Two strictly correlated electrons in a dome-shaped cloud with a Gaussian core

In continuous three-dimensional space, two electrons have a density ρ that is the sum of a part ∝ exp(−r²), holding 1.2, and a part ∝ (1 − r²/16)² for r < 4, holding 0.8. Pairs at distance d repel with w = 1/d. V is the least mean repulsion of any plan, a joint distribution of the two positions with density ρ.

Bounds on the repulsion are rounded outwards (lower ones down, upper ones up). Gaps come from the printed numbers.

The distance is at most r₁ + r₂, with equality on opposite sides of the centre. Its mean is therefore at most ∫rρ ≈ 1.2·1.128 + 0.8·2.1875 ≈ 3.104, and as w is falling and convex, V ≥ w(∫rρ) ≥ 0.322. Placing the second electron at −r₁ gives V ≤ ∫ρ/(4r) ≤ 0.448. Convexity also makes it best to match small radii with large ones, since swapping partners brings two distances closer together whenever one pair has both larger radii. With N(r) the mean number within r, the optimal plan has N(r₁) = t and N(r₂) = 2 − t, for t uniform in (0, 1). The two radii meet at r = 1.40.

To bound its energy, cut t into K equal slices. Since w is convex, a pair's mean repulsion in a slice is at least w at its mean distance (Jensen), and at most the chord of w there, drawn across all distances that the positions' ranges allow (w at the least, if they are unbounded). For K = 5, with the chords from unrounded radii:
t | inner radius | outer radius | mean distance | repulsion ≥ | ≤
0 to 0.2 | 0 to 0.640 | 2.75 to ∞ | 0.467 + 3.12 | 0.2787 | 0.3633
0.2 to 0.4 | 0.640 to 0.852 | 2.27 to 2.75 | 0.7509 + 2.499 | 0.3077 | 0.3114
0.4 to 0.6 | 0.852 to 1.03 | 1.89 to 2.27 | 0.9430 + 2.072 | 0.3316 | 0.3345
0.6 to 0.8 | 1.03 to 1.21 | 1.62 to 1.89 | 1.119 + 1.748 | 0.3487 | 0.3510
0.8 to 1 | 1.21 to 1.40 | 1.40 to 1.62 | 1.299 + 1.502 | 0.3570 | 0.3590

Averaging over the slices, with the last upper bound standing for V in gap/V:
K | V ≥ | V ≤ | gap/V | time
1 | 0.322 | 0.717 | 122% | <0.01 s
2 | 0.324 | 0.424 | 31% | <0.01 s
5 | 0.32474 | 0.34384 | 5.9% | <0.01 s
20 | 0.32492 | 0.32703 | 0.65% | 0.03 s
100 | 0.324931 | 0.325132 | 0.062% | 0.1 s
500 | 0.3249324 | 0.3249536 | 0.0065% | 0.6 s

The dual certificate is the Kantorovich potential u, with u′(r) = w′(r + f), where f is the partner's radius, and u(∞) = 0. Then u(r₁) + u(r₂) − w(d) is greatest on the plan, where it equals 0.621, so V = ∫ρu − 0.621. Uncertified values:
r | N(r) | f | w(r + f) | u(r) | u(f)
0.22 | 0.010 | 3.616 | 0.261 | 0.607 | 0.275
0.38 | 0.048 | 3.31 | 0.271 | 0.596 | 0.297
0.57 | 0.148 | 2.908 | 0.288 | 0.581 | 0.328
0.75 | 0.297 | 2.50 | 0.308 | 0.565 | 0.364
0.9 | 0.452 | 2.16 | 0.327 | 0.550 | 0.398
1 | 0.564 | 1.95 | 0.339 | 0.539 | 0.421
1.2 | 0.792 | 1.625 | 0.354 | 0.515 | 0.461
1.3 | 0.901 | 1.50 | 0.357 | 0.502 | 0.477
1.4 | 1.005 | 1.39 | 0.358 | 0.489 | 0.490
1.7 | 1.267 | 1.15 | 0.351 | 0.451 | 0.521
2.3 | 1.615 | 0.837 | 0.319 | 0.384 | 0.556
2.9 | 1.849 | 0.574 | 0.288 | 0.329 | 0.581